Bose–Bose mixture on the ladder with unequal legs at filling 1/2 + 1/2

Each site of the infinite ladder with unequal legs (one leg of A sites and one of B sites) holds any number of bosons a and b, with n = n_a + n_b. An A site (1/2 of all) has 2 AA bonds and 1 rung bond, and a B site has 2 BB bonds and 1 rung bond.
H = −Σ_AA K_ij − Σ_BB K_ij − ½ Σ_rung K_ij + Σ u_i, with K_ij = a_i†a_j + ¼b_i†b_j + h.c. and u = 6n_a(n_a − 1) + 12n_b(n_b − 1) + 6n_a n_b, to which B sites add 10n.
Bound e, the lowest energy per site at mean density ⟨n_a⟩ = 1/2 and ⟨n_b⟩ = 1/2.

Bounds and percentage ranges are rounded outwards (lower ends down, upper ends up), and the tail's coefficients down. Gaps and other percentages come from the printed numbers.

Anderson's bound writes H as a sum of overlapping cluster Hamiltonians h, each at least its lowest level. A chemical potential handles the density: replacing u by v = u − 7n shifts e by −7. Each h conserves N = Σ n, so small N can be diagonalized (levels at or near the minimum are rounded down, to certified floors). For the tail of large N, h is bounded by a sum of one-site floors, since K_ij ≤ κ_i + κ_j with κ = n_a + ¼n_b, and minimizing over the composition gives u ≥ (21/4)n² − 6n_a − 12n_b before the shift on B. Of the coefficients of n_a and n_b, the lower is used for n.
An AA bond has h = −K₁₂ + 0.4(v₁ + v₂). On |a, b⟩, |ab, 0⟩ (symmetrized) it is [−5.6, −5/4; −5/4, −3.2]. For N = 0…6 the lowest levels, with their (N_a, N_b), are 0, −3.8 (1, 0), −6.324 (2, 0), −7.099 (2, 1), −7.1507 (2, 2), −4.28 (3, 2), 0.517 (4, 2). For whole n the floor is 2.1n² − 7.85n ≥ 8n − 29.8 on each end, so h ≥ 8N − 59.6, which is at least −3.6 from N = 7 on.
A BB bond has h = −K₁₂ + 0.4(v₁ + v₂). On |a, b⟩, |ab, 0⟩ (symmetrized) it is [2.4, −5/4; −5/4, 4.8]. For N = 0…3 the lowest levels, with their (N_a, N_b), are 0, 0.2 (1, 0), 1.676 (2, 0), 4.901 (2, 1). For whole n the floor is 2.1n² − 3.85n ≥ 3n − 5.3 on each end, so h ≥ 3N − 10.6, which is at least 1.4 from N = 4 on.
A rung bond, from A to B, has h = −½K₁₂ + 0.2v₁ + 0.2v₂. On |0, ab⟩, |b, a⟩, |a, b⟩, |ab, 0⟩ it is [2.4, −1/8, −1/2, 0; −1/8, −0.8, 0, −1/2; −1/2, 0, −0.8, −1/8; 0, −1/2, −1/8, −1.6]. For N = 0…5 the lowest levels, with their (N_a, N_b), are 0, −1.518 (1, 0), −1.8553 (1, 1), −1.401 (2, 1), 0.185 (2, 2), 2.372 (3, 2). For whole n the floor is 1.05n² − 3.925n ≥ 3n − 11.325 on A and 1.05n² − 1.925n ≥ 3n − 5.65 on B, so h ≥ 3N − 16.975, which is at least 1.025 from N = 6 on.
So e ≥ 7 + 1/2 × (−7.1507) + 1/2 × 0 + 1/2 × (−1.8553) ≥ 2.497.

For the star of bonds around an A site, let h be 0.56u − 4.3n_a − 6.11n_b at the centre, plus the mean of 0.42u − 2.77n_a − 2.6n_b − K over its 2 AA neighbours, plus 0.55u − 4.78n_a − 5.15n_b − 0.395K for its rung neighbour. For N = 0…8 the lowest levels, with their (N_a, N_b), are 0, −6.118 (0, 1), −8.047 (1, 1), −9.55 (2, 1), −10.457 (3, 1), −10.4971 (3, 2), −10.489 (3, 3), −10.053 (3, 4), −8.132 (4, 4), and none is below −5.689 from there to N = 13. For whole n the floor is 2.94n² − 13.179n ≥ 6n − 31.077 on the centre, 1.1025n² − 3.945n ≥ 6n − 22.1625 on each of 2 tips and 2.8875n² − 6.34875n ≥ 6n − 13.1475 on one tip, so h ≥ 6N − 88.5495, which is at least −4.5495 from N = 14 on.
For the star of bonds around a B site, let h be 0.31u − 1.96n_a − 2.63n_b at the centre, plus the mean of 0.14u − 0.53n_a − 1.33n_b − K over its 2 BB neighbours, plus 0.02u − 0.2n_a − 0.4n_b − 0.105K for its rung neighbour. For N = 0…6 the lowest levels, with their (N_a, N_b), are 0, −0.401 (0, 1), −0.513 (1, 1), −0.5286 (2, 1), −0.491 (1, 3), −0.369 (2, 3), −0.111 (3, 3), and none is below 0.224 from there to N = 13. For whole n the floor is 1.6275n² − 3.52625n ≥ 0.92n − 2.81875 on the centre, 0.3675n² − 0.93n ≥ 0.92n − 2.2425 on each of 2 tips and 0.105n² − 0.66625n ≥ 0.92n − 5.97 on one tip, so h ≥ 0.92N − 13.274, which is at least −0.394 from N = 14 on.
The stars add up to H with u replaced by u − 7.27n_a − 9.11n_b, so e ≥ 8.19 + 1/2 × (−10.4971) + 1/2 × (−0.5286) ≥ 2.677.

Trial states bound e from above. The best Gutzwiller product of one-site states that was found has probabilities P(0), P(1), … ≈ <0.001, 0.180, 0.796, 0.024, <0.001, … with |⟨a⟩| = 0.58 and |⟨b⟩| = 0 on A, and 0.845, 0.154, 0.001, <0.001, … with |⟨a⟩| = 0.38 and |⟨b⟩| = 0 on B. From its unrounded amplitudes, on-site energy 3.465 and hopping −0.586 give e ≤ 2.879. Products of clusters of 2 sites, holding 1/2 of the AA bonds and 1/2 of the BB bonds, give 2.840. Matrix-product states of bond dimension 2, 4 and 8 give 2.805, 2.771 and 2.762.

In the table, a cluster's bonds first have equal weights within a class, each with its share of its ends. Then each u, n_a, n_b and bond gets its own weight. The chemical potential is optimized for every entry. Sectors up to the listed N (lower for a row's smaller clusters) are certified one by one, on symmetric states, which hold the lowest level by Perron–Frobenius. An asterisk means that the tail's floor is reached, so a higher N could do better. Gaps from the reweighted bounds to 2.762 are relative to T = 0.591, the size of the hopping energy in the matrix-product state.
clusters | sites | N ≤ | states in the largest sector | e ≥ (equal) | e ≥ (reweighted) | gap | seconds
bonds | 2, 2, 2 | 18 | 100 | 2.497 | 2.593 | 29% | 6
pairs of adjacent bonds of one class + rung bonds | 3, 3, 2 | 23 | 3570 | 2.584 | 2.641* | 20% | 92
stars | 4, 4 | 14 | 7400 | 2.650 | 2.686 | 13% | 39
4-rings | 4 | 14 | 7200 | 2.613 | 2.613 | 25% | 7

Once averaged over the lattice's symmetries, a state has the same ⟨n⟩, ⟨u⟩ and ⟨K⟩ throughout each class, and reweighting exploits that. The optimum of the equally weighted stars has these uncertified averages:
part | averages | its best share of the class's u or K
α: 1 A site of degree 3 | ⟨n⟩ = 1.89, ⟨u⟩ = 5.79 | 0.56
β: 2 A sites of degree 1 | ⟨n⟩ = 1.97, ⟨u⟩ = 6.35 | 0.42
γ: 1 B site of degree 1 | ⟨n⟩ = 0.17, ⟨u⟩ = 1.67 | 0.55
2 AA bonds α–β | ⟨K⟩ = 1.02 | 1.00
1 rung bond α–γ | ⟨K⟩ = 0.66 | 0.79
δ: 1 B site of degree 3 | ⟨n⟩ = 0.10, ⟨u⟩ = 0.98 | 0.31
ε: 2 B sites of degree 1 | ⟨n⟩ = 0.05, ⟨u⟩ = 0.46 | 0.14
ζ: 1 A site of degree 1 | ⟨n⟩ = 1.81, ⟨u⟩ = 4.86 | 0.02
2 BB bonds δ–ε | ⟨K⟩ = 0.13 | 1.00
1 rung bond δ–ζ | ⟨K⟩ = 0.58 | 0.21
After reweighting, ⟨u⟩ = 5.70 on A sites, ⟨u⟩ = 1.12 on B sites, ⟨K⟩ = 0.96 on AA bonds, ⟨K⟩ = 0.55 on rung bonds and ⟨K⟩ = 0.22 on BB bonds. Leaving the weights of n, of u or of the bonds unoptimized gives 2.679, 2.676 or 2.684. With all weights free, also making equivalent sites agree on every P(n) up to n = 4 adds nothing visible. Thus 2.686 ≤ e ≤ 2.762, and the Gutzwiller bound is too high by 19% to 33% of T.

With the hopping scaled by s, using reweighted bonds:
s | e ≥ | Gutzwiller e ≤
1/4 | 2.975 | 3.001
1/2 | 2.902 | 3.001
3/4 | 2.775 | 2.988
5/4 | 2.356 (limited by the tail) | 2.708
3/2 | 2.075 | 2.503
2 | 1.447 | 2.032
As e is concave in s, the true hopping energy at s = 1 is at least (1.447 − 2.762)/1 = −1.315 and at most (2.762 − 2.975)/0.75 = −0.284.